Weighted Anderson clusters for the spin-½ Heisenberg isosceles triangular tube

Each cell n ∈ ℤ has spins aₙ, bₙ and cₙ of length ½ (ħ = 1), and

H = Σₙ [aₙ·aₙ₊₁ + bₙ·bₙ₊₁ + cₙ·cₙ₊₁ + 0.25 (aₙ·bₙ + bₙ·cₙ) + 0.5 aₙ·cₙ].

Bound the ground-state energy per cell, e, by sharing each coupling among its copies in a finite cluster, equally and then optimally.

Gaps come from the printed, rounded bounds.

If the translates of K add up to H, then e is at least K's lowest level. All bounds are verified and rounded outwards. On the consecutive sites a₁, b₁, c₁, a₂, b₂, c₂ (written a₁…c₂), equal shares give

K = a₁·a₂ + b₁·b₂ + c₁·c₂ + (1/8) (a₁·b₁ + a₂·b₂ + b₁·c₁ + b₂·c₂) + (1/4) (a₁·c₁ + a₂·c₂).

The sectors of K begin at −2.2862 for total spin 0 (5 multiplets), −1.379 for 1 (9), −0.3125 for 2 (5) and 1 for 3 (1). The lowest is a root of 64λ³ + 192λ² + 111λ + 15. So e ≥ −2.287.

On a₁…b₃, equal shares give

K = (1/2) (a₁·a₂ + a₂·a₃ + b₁·b₂ + b₂·b₃) + c₁·c₂ + (1/12) (a₁·b₁ + a₂·b₂ + a₃·b₃) + (1/8) (b₁·c₁ + b₂·c₂) + (1/4) (a₁·c₁ + a₂·c₂).

The sectors of K begin at −1.8415 for total spin 0 (14 multiplets), −1.775 for 1 (28), −1.044 for 2 (20), −0.234 for 3 (7) and 1 for 4 (1). So e ≥ −1.842.

The lowest multiplet has ⟨a₁·a₂⟩ = −0.507 and ⟨a₂·a₃⟩ = −0.472; ⟨b₁·b₂⟩ = −0.511 and ⟨b₂·b₃⟩ = −0.482; ⟨a₁·b₁⟩ = −0.33, ⟨a₂·b₂⟩ = −0.11 and ⟨a₃·b₃⟩ = −0.39; ⟨b₁·c₁⟩ = 0.006 and ⟨b₂·c₂⟩ = −0.014. To first order, moving part of a positive coupling to a copy with a higher mean raises the level, though the joint optimum need not follow this for every copy. Optimizing and rounding gives

K = 0.5 a₁·a₂ + 0.5 a₂·a₃ + 0.5 b₁·b₂ + 0.5 b₂·b₃ + c₁·c₂ + 0.3 a₂·b₂ − 0.05 a₃·b₃ + 0.1 b₁·c₁ + 0.15 b₂·c₂ + 0.15 a₁·c₁ + 0.35 a₂·c₂.

The sectors of K begin at −1.7955 for total spin 0, −1.7962 for 1, −1.174 for 2, −0.264 for 3 and 1 for 4. So e ≥ −1.797. This cluster's −1.796 in the table below uses the shares before rounding.

Matrix-product states of bond dimension χ give e ≤ −1.063 (χ = 2), −1.273 (χ = 4), −1.383 (χ = 8), −1.401 (χ = 16), −1.417 (χ = 32) and −1.420 (χ = 48). For 12 of the 25 clusters tried, picked by their results, the table has the lower bound with equal shares, that level's total spin, and the bound with optimized shares. A gap is the distance to −1.420 as a fraction of |e| ≈ 1.420.

cluster | spins | states | equal shares | total spin | gap | optimized | gap | time
a₁…c₂ | 6 | 64 | −2.287 | 0 | 61% | −2.287 | 61% | 0.02 s
b₁…b₃ | 7 | 128 | −2.039 | ½ | 44% | −2.038 | 44% | 0.02 s
a₁…b₃ | 8 | 256 | −1.842 | 0 | 30% | −1.796 | 26% | 0.05 s
a₁…c₃ | 9 | 512 | −1.650 | ½ | 16% | −1.581 | 11% | 0.05 s
a₁…a₄ | 10 | 1024 | −1.635 | 0 | 15% | −1.570 | 11% | 0.2 s
b₁…b₄ | 10 | 1024 | −1.621 | 1 | 14% | −1.581 | 11% | 0.2 s
c₁…c₄ | 10 | 1024 | −1.635 | 0 | 15% | −1.570 | 11% | 0.2 s
c₁…a₅ | 11 | 2048 | −1.634 | ½ | 15% | −1.568 | 10% | 0.4 s
a₁…c₄ | 12 | 4096 | −1.678 | 0 | 18% | −1.564 | 10% | 2 s
a₁…a₅ | 13 | 8192 | −1.624 | ½ | 14% | −1.537 | 8.2% | 1 s
c₁…a₆ | 14 | 16384 | −1.581 | 1 | 11% | −1.516 | 6.8% | 4 s
a₁…b₅ | 14 | 16384 | −1.587 | 0 | 12% | −1.505 | 6.0% | 2 s

So −1.505 ≤ e ≤ −1.420. The lower bound comes from the row a₁…b₅, by a separate certificate that is not printed. Optimized, a₁…a₄ already beats the −1.581 of 14 spins with equal shares. On c₁…a₅ optimizing gains 0.066. With the rest kept equal, reweighting aₙ·aₙ₊₁, bₙ·bₙ₊₁ and cₙ·cₙ₊₁ alone recovers 90% of the unrounded gain; aₙ·bₙ and bₙ·cₙ alone, 2%; aₙ·cₙ alone, under 0.1% (separate gains need not add up).

On a₁…b₅, the rounded shares below, listed from left to right, prove e ≥ −1.506. This cluster's −1.505 in the table above uses the shares before rounding. At the optimum, some state of the lowest level gives all copies of a term one mean. The means are uncertified.

term | copies' means at equal shares | new shares | common mean at the optimum | trial state
aₙ·aₙ₊₁ | −0.56, −0.36, −0.40, −0.53 | 0.17, 0.35, 0.33, 0.15 | −0.443 | −0.413
bₙ·bₙ₊₁ | −0.59, −0.36, −0.41, −0.55 | 0.17, 0.33, 0.34, 0.16 | −0.462 | −0.438
cₙ·cₙ₊₁ | −0.64, −0.26, −0.64 | 0.21, 0.5, 0.29 | −0.470 | −0.413
aₙ·bₙ | −0.20, −0.09, −0.25, −0.11, −0.29 | −0.01, 0.1, 0.1, 0.07, −0.01 | −0.067 | −0.043
bₙ·cₙ | 0.003, −0.02, 0.02, 0.003 | 0, 0.09, 0.11, 0.05 | −0.048 | −0.043
aₙ·cₙ | −0.21, −0.17, −0.15, −0.16 | −0.01, 0.19, 0.25, 0.07 | −0.203 | −0.269

Periodic rings have the uncertified energies per cell −0.9893 for 3 cells (above [−1.505, −1.420]), −1.5632 for 4 (below) and −1.2844 for 5 (above).

With coupling J on aₙ·cₙ, the cluster a₁…b₃ has these rounded best shares. The upper bounds use χ ≤ 16.

J | equal-share bound | shares of aₙ·aₙ₊₁ | bₙ·bₙ₊₁ | aₙ·bₙ | bₙ·cₙ | aₙ·cₙ | e ≥ | e ≤
0.25 | −1.825 | 0.5, 0.5 | 0.5, 0.5 | −0.05, 0.35, −0.05 | 0.1, 0.15 | 0.1, 0.15 | −1.780 | −1.354
0.75 | −1.878 | 0.5, 0.5 | 0.5, 0.5 | 0, 0.3, −0.05 | 0.1, 0.15 | 0.25, 0.5 | −1.838 | −1.483
1 | −1.937 | 0.46, 0.54 | 0.5, 0.5 | 0.02, 0.25, −0.02 | 0.08, 0.17 | 0.3, 0.7 | −1.896 | −1.588
1.5 | −2.120 | 0.4, 0.6 | 0.5, 0.5 | 0, 0.25, 0 | 0.1, 0.15 | 0.4, 1.1 | −2.074 | −1.847